Three strictly correlated dipoles in a row of three Gaussian dots

On a continuous line, the density ρ is a sum of normalized peaks, with weights 1 for exp(−x²), 1.5 for exp(−(x − 3)²) and 0.5 for exp(−0.25(x − 5)²). Pairs at distance d repel with w = 1/d³. V is the least mean repulsion of any plan, a joint distribution of the three positions with density ρ.

Bounds on the repulsion are rounded outwards (lower ones down, upper ones up), but the terms of a sum to the nearest. Gaps come from the printed numbers.

Let N(x) be the mean number to the left of x. For falling, convex w, Seidl's plan is optimal (Colombo, De Pascale and Di Marino): draw t uniformly from (0, 1), and put the dipoles where N(x) = t, t + 1 and t + 2. It keeps the count in every interval as steady as whole numbers allow. Here the dipoles' territories meet at x = 1.42 and 3.24.

To bound its energy, cut t into K equal slices. Since w is convex, a pair's mean repulsion in a slice is at least w at its mean distance (Jensen), and at most the chord of w there, drawn across all distances that the positions' ranges allow (w at the least, if they are unbounded). For K = 5, with the chords from unrounded positions:
t | ranges of the positions | mean positions | repulsion ≥ | ≤
0 to 0.2 | −∞ to −0.60, 1.42 to 2.19, 3.24 to 3.48 | −0.990, 1.885, 3.357 | 0.0421 + 0.0122 + 0.3135 ≥ 0.367 | 0.694
0.2 to 0.4 | −0.60 to −0.18, 2.19 to 2.53, 3.48 to 3.79 | −0.3762, 2.3725, 3.6286 | 0.0482 + 0.0156 + 0.5046 ≥ 0.568 | 0.799
0.4 to 0.6 | −0.18 to 0.18, 2.53 to 2.78, 3.79 to 4.28 | 0.000, 2.661, 4.008 | 0.0531 + 0.0155 + 0.4092 ≥ 0.477 | 0.693
0.6 to 0.8 | 0.18 to 0.59, 2.78 to 3.01, 4.28 to 5.36 | 0.3751, 2.8994, 4.7567 | 0.0622 + 0.0119 + 0.1561 ≥ 0.230 | 0.379
0.8 to 1 | 0.59 to 1.42, 3.01 to 3.24, 5.36 to ∞ | 0.93, 3.12, 6.37 | 0.0952 + 0.0062 + 0.0291 ≥ 0.130 | 0.259

Averaging over the slices, with the last upper bound standing for V in gap/V:
K | V ≥ | V ≤ | gap/V | time
1 | 0.230 | no bound | – | 0.01 s
2 | 0.313 | 3.113 | 766% | 0.01 s
5 | 0.3544 | 0.5648 | 58% | 0.03 s
20 | 0.3648 | 0.3772 | 3.4% | 0.09 s
100 | 0.36561 | 0.36617 | 0.15% | 0.4 s
500 | 0.365648 | 0.365679 | 0.0085% | 2 s

The dual certificate is the Kantorovich potential u, whose slope at x is the leftward force from the other dipoles when one is at x. With u(−∞) = 0, uncertified and from unrounded positions:
x | ρ | N(x) | the others | u′ | u
−1 | 0.21 | 0.079 | 1.8, 3.3 | 0.054 | 0.073
0 | 0.56 | 0.500 | 2.7, 4.0 | 0.071 | 0.135
1 | 0.23 | 0.926 | 3.2, 6.5 | 0.143 | 0.229
2 | 0.34 | 1.124 | −0.8, 3.4 | 0.767 | 0.580
3 | 0.90 | 1.789 | 0.6, 5.3 | 0.024 | 1.417
4 | 0.42 | 2.502 | 0.0, 2.7 | −0.958 | 0.615
5 | 0.16 | 2.746 | 0.5, 3.0 | −0.178 | 0.147
6 | 0.11 | 2.880 | 0.8, 3.1 | −0.047 | 0.053
7 | 0.052 | 2.961 | 1.2, 3.2 | −0.017 | 0.024

Moving the peaks, with their shapes fixed (K = 200):
centres | V ≥ | V ≤
0, 1.5, 2.5 | 1.21566 | 1.21606
0, 2.25, 3.75 | 0.57156 | 0.57178
0, 4.5, 7.5 | 0.22416 | 0.22432
0, 6, 10 | 0.17639 | 0.17657